Uncertainty principles compared for a three-term power-law potential in four dimensions

(a) A particle in four dimensions has H = −∇² + V with V = r² + r/4 − 10/r (ħ²/2m = 1). E₀ is its lowest energy with angular momentum ℓ = 3. Find which inequalities for the kinetic energy T bound E₀, and how well.
(b) As in (a), with V = 2r² + r/4 − 10/r.

Bounds are rounded outwards (lower ones down, upper ones up). Gaps and percentages come from the rounded numbers as printed.

(a) Writing ψ = r³Yf(r), with Y a spherical harmonic, makes f a radial function in 10 dimensions, with ∇²f = f″ + 9f′/r and weight r⁹.

The radial field r^q has divergence (q + 9)r^(q − 1), so Cauchy–Schwarz gives 4T⟨r^(2q)⟩ ≥ (q + 9)²⟨r^(q − 1)⟩². The power means ⟨r^k⟩^(1/k) grow with k.

Hardy, q = −1. T ≥ 16⟨1/r²⟩, so H ≥ U = r² + r/4 − 10/r + 16/r², and
  r²(U − 59/20) = r⁴ + r³/4 − 59r²/20 − 10r + 16 = (r² + r/8 − 23/8)² + (891/320)(r − 5/3)² ≥ 0
gives E₀ ≥ 59/20 = 2.95.

Coulomb, q = 0. With s = 1/⟨1/r⟩, T ≥ 81/(4s²), while ⟨r²⟩ ≥ s², ⟨r⟩ ≥ s and ⟨1/r⟩ = 1/s. So ⟨H⟩ ≥ F = s² + s/4 − 10/s + 81/(4s²), and
  s²(F − 35/8) = s⁴ + s³/4 − 35s²/8 − 10s + 81/4 = (s − 9/5)²(s² + 77s/20 + 1249/200) + s/125 + 81/5000 ≥ 0
gives E₀ ≥ 35/8 = 4.375.

Heisenberg, q = 1. With s = √⟨r²⟩, T ≥ 25/s². But ⟨r⟩ ≤ s and ⟨1/r⟩ ≥ 1/s point the wrong way for r/4 and −10/r, so the minimum of s² + s/4 − 10/s + 25/s², about 5.736, is not shown to be a bound. Numerically it lies above E₀.

Sharing T. A share α holds off the attraction, as αT − 10⟨1/r⟩ ≥ −100/(81α) by q = 0, and the rest uses q = 1/2, with s = ⟨r⟩ and T ≥ 361/(16s²). The best share is near 0.43. For α = 2/5 the rest is at least F = s² + s/4 + 1083/(80s²), and
  s²(F − 125/16) = s⁴ + s³/4 − 125s²/16 + 1083/80 = s(s − 15/8)²(s + 4) + (235/64)(s − 90/47)² + 69/940 ≥ 0
gives E₀ ≥ −250/81 + 125/16 = 6125/1296 > 4.726.

Upper bound. The mean energy of any trial state is at least E₀. The state f = e^(−a²r²/2) has ⟨rⁿ⁺²⟩/⟨rⁿ⟩ = (n + 10)/(2a²) and ⟨r⟩ = 315√π/(256a), and kinetic energy 5a². So ⟨H⟩ = 5a² + 5/a² + 315√π/(1024a) − 175√π·a/64, which has a minimum near a = 1.16, and a = 6/5 gives E₀ ≤ 36/5 + 125/36 + 525√π/2048 − 105√π/32 < 5.311.

A more flexible state does better. Take f = (1 − r/4)φ with φ = r² e^(−13r/4), so that f′/φ = 13r/16 − 4 + 2/r. Averaging over the normalized φ², ⟨rⁿ⁺¹⟩/⟨rⁿ⟩ = 2(n + 14)/13, so ⟨1/r²⟩ = 13/48, ⟨1/r⟩ = 1/2, ⟨r⟩ = 28/13, ⟨r²⟩ = 840/169, ⟨r³⟩ = 26880/2197 and ⟨r⁴⟩ = 913920/28561. Then
  norm = ⟨r²/16 − r/2 + 1⟩ = 105/338 − 14/13 + 1 = 79/338
  kinetic = ⟨169r²/256 − 13r/2 + 77/4 − 16/r + 4/r²⟩ = 105/32 − 14 + 77/4 − 8 + 13/12 = 155/96
  potential = ⟨r⁴/16 − 31r³/64 + 7r²/8 − 3r/8 + 5 − 10/r⟩ = 57120/28561 − 13020/2197 + 735/169 − 21/26 + 5 − 5 = −21987/57122
and E₀ ≤ (155/96 − 21987/57122)/(79/338) < 5.262.

So 4.726 ≤ E₀ ≤ 5.262, a gap of 7.9% of the kinetic energy (6.80). Numerically (uncertified) E₀ ≈ 5.2473. On the same scale the lower bounds 2.950, 4.375 and 4.726 miss it by 34%, 13% and 7.7%, and the upper bounds 5.311 and 5.262 by 0.94% and 0.22%.

(b) Hardy, q = −1. T ≥ 16⟨1/r²⟩, so H ≥ U = 2r² + r/4 − 10/r + 16/r², and
  r²(U − 31/6) = 2r⁴ + r³/4 − 31r²/6 − 10r + 16 = (r − 3/2)²(2r² + 25r/4 + 13/12) + 8(r − 333/256)² + 215/8192 ≥ 0
gives E₀ ≥ 31/6 > 5.166.

Coulomb, q = 0. With s = 1/⟨1/r⟩, T ≥ 81/(4s²), while ⟨r²⟩ ≥ s², ⟨r⟩ ≥ s and ⟨1/r⟩ = 1/s. So ⟨H⟩ ≥ F = 2s² + s/4 − 10/s + 81/(4s²), and
  s²(F − 71/10) = 2s⁴ + s³/4 − 71s²/10 − 10s + 81/4 = s(s − 3/2)²(2s + 25/4) + (143/20)(s − 175/104)² + 17/3328 ≥ 0
gives E₀ ≥ 71/10 = 7.1.

Heisenberg, q = 1. With s = √⟨r²⟩, T ≥ 25/s². But ⟨r⟩ ≤ s and ⟨1/r⟩ ≥ 1/s point the wrong way for r/4 and −10/r, so the minimum of 2s² + s/4 − 10/s + 25/s², about 8.970, is not shown to be a bound. Numerically it lies above E₀.

Sharing T. A share α holds off the attraction, as αT − 10⟨1/r⟩ ≥ −100/(81α) by q = 0, and the rest uses q = 1/2, with s = ⟨r⟩ and T ≥ 361/(16s²). The best share is near 0.38. For α = 1/3 the rest is at least F = 2s² + s/4 + 361/(24s²), and
  s²(F − 91/8) = 2s⁴ + s³/4 − 91s²/8 + 361/24 = s(s − 13/8)²(2s + 27/4) + (169/32)(s − 27/16)² + 61/24576 ≥ 0
gives E₀ ≥ −100/27 + 91/8 = 1657/216 > 7.671.

Upper bound. The state f = e^(−a²r²/2) has ⟨rⁿ⁺²⟩/⟨rⁿ⟩ = (n + 10)/(2a²) and ⟨r⟩ = 315√π/(256a), and kinetic energy 5a². So ⟨H⟩ = 5a² + 10/a² + 315√π/(1024a) − 175√π·a/64, which has a minimum near a = 1.34, and a = 4/3 gives E₀ ≤ 80/9 + 45/8 + 945√π/4096 − 175√π/48 < 8.461.

So 7.671 ≤ E₀ ≤ 8.461, a gap of 8.7% of the kinetic energy (9.05). Numerically (uncertified) E₀ ≈ 8.4168. On the same scale the lower bounds 5.166, 7.100 and 7.671 miss it by 36%, 15% and 8.2%, and the upper by 0.49%.